A two-dimensional donor in a magnetic field, with a flux line: moment bounds

In effective atomic units H = ½(p + A)² − 1/r in the continuum plane, with A_φ = 0.25r + 0.25/r and no spin. Enclose E, the lowest level that goes as e^(imφ) with m = −2 and vanishes at the origin.

Bounds are rounded outwards (lower ones down, upper ones up). Gaps and percentages come from the printed numbers.

The radial potential is (49/32)/r² − 1/r − 0.4375 + 0.03125r². Without the charge, the lowest radial function is g = r^(7/4) exp(−0.125r²), at 0.25. Write E = 0.25 − b. Then b > 0, and dropping the r² term gives b ≤ 1019/1296.

The true radial function ψ is positive, so μⱼ = ∫rʲgψ dr are moments of a positive measure. Testing the equation against rʲg gives (b + 0.25j)μⱼ₊₁ = μⱼ + ½j(j + 7/2)μⱼ₋₁. From μ₀ = 1,
  μ₁ = 1/b
  μ₂ = (μ₁ + (9/4)μ₀)/(b + 0.25) = (4 + 9b)/[b(1 + 4b)]
  μ₃ = (μ₂ + (11/2)μ₁)/(b + 0.5) = (19 + 62b)/[b(1 + 4b)(1 + 2b)]
  μ₄ = (μ₃ + (39/4)μ₂)/(b + 0.75) = (232 + 911b + 702b²)/[b(1 + 4b)(1 + 2b)(3 + 4b)]
  μ₅ = (μ₄ + 15μ₃)/(b + 1) = (1087 + 4841b + 4422b²)/[b(1 + 4b)(1 + 2b)(3 + 4b)(1 + b)]
  μ₆ = (μ₅ + (85/4)μ₄)/(b + 1.25) = (24068 + 116519b + 154793b² + 59670b³)/[b(1 + 4b)(1 + 2b)(3 + 4b)(1 + b)(5 + 4b)]

So every Hankel determinant of the moments is positive. Each is cleared of positive factors here, and solved within the interval left so far.
  μ₀μ₂ − μ₁²: −1 + 9b² > 0, so b ≥ 0.33333.
  μ₁μ₃ − μ₂²: 3 + 34b + 23b² − 162b³ > 0, so b ≤ 0.56848.
  3×3, from μ₀ to μ₄: 8 + 38b − 330b² − 1749b³ + 498b⁴ + 10436b⁵ + 9720b⁶ > 0, so b ≥ 0.37829.
  3×3, from μ₁ to μ₅: 5 + 3504b + 42154b² + 143877b³ − 19668b⁴ − 955984b⁵ − 1656848b⁶ − 851472b⁷ > 0, so b ≤ 0.39190.
  4×4, from μ₀ to μ₆: 3341 + 77224b + 714085b² + 2960174b³ + 1349673b⁴ − 36711958b⁵ − 136812019b⁶ − 120404164b⁷ + 400318812b⁸ + 1284687552b⁹ + 1570300080b¹⁰ + 914740416b¹¹ + 209252160b¹² > 0, so b ≥ 0.38374.

To illustrate, take b a little off the final result. At b = 0.381, μ₁ to μ₆ are 2.62467, 7.72531, 25.1544, 88.8383, 337.548 and 1364.42, and the matrix from μ₀ has pivots 1.00, 0.836, 0.709 and −36. At b = 0.387, μ₁ to μ₇ are 2.58398, 7.58866, 24.5778, 86.6907, 328.305, 1325.89 and 5661.14, and the matrix from μ₁ has pivots 2.58, 2.29, 2.64 and −70. So both are excluded.

Exact root isolation continues this, with abs(b) taken at the last upper bound:
last moment | degree in b | b ≥ | b ≤ | gap/abs(b) | seconds
μ₂ | 2 | 0.33 | 0.79 | 1.2 | <0.001
μ₃ | 3 | 0.33 | 0.57 | 0.62 | <0.001
μ₄ | 6 | 0.37 | 0.57 | 0.52 | 0.002
μ₅ | 7 | 0.378 | 0.392 | 0.036 | 0.004
μ₆ | 12 | 0.3837 | 0.3919 | 0.021 | 0.005
μ₇ | 14 | 0.3837 | 0.3849 | 0.0031 | 0.006
μ₈ | 20 | 0.38427 | 0.38482 | 0.0014 | 0.01
μ₉ | 22 | 0.384273 | 0.384360 | 2.3e-4 | 0.02
μ₁₀ | 30 | 0.384320 | 0.384360 | 1.0e-4 | 0.03
μ₁₁ | 33 | 0.3843203 | 0.3843272 | 1.8e-5 | 0.04
μ₁₂ | 42 | 0.3843243 | 0.3843272 | 7.5e-6 | 0.1
μ₁₃ | 45 | 0.38432431 | 0.38432486 | 1.4e-6 | 0.1
μ₁₄ | 56 | 0.38432463 | 0.38432486 | 6.0e-7 | 0.2
So −0.13432486 ≤ E ≤ −0.13432463. First-order theory gives b ≈ √0.25·Γ(9/4)/Γ(11/4) ≈ 0.3522, which understates the binding by 8.4%.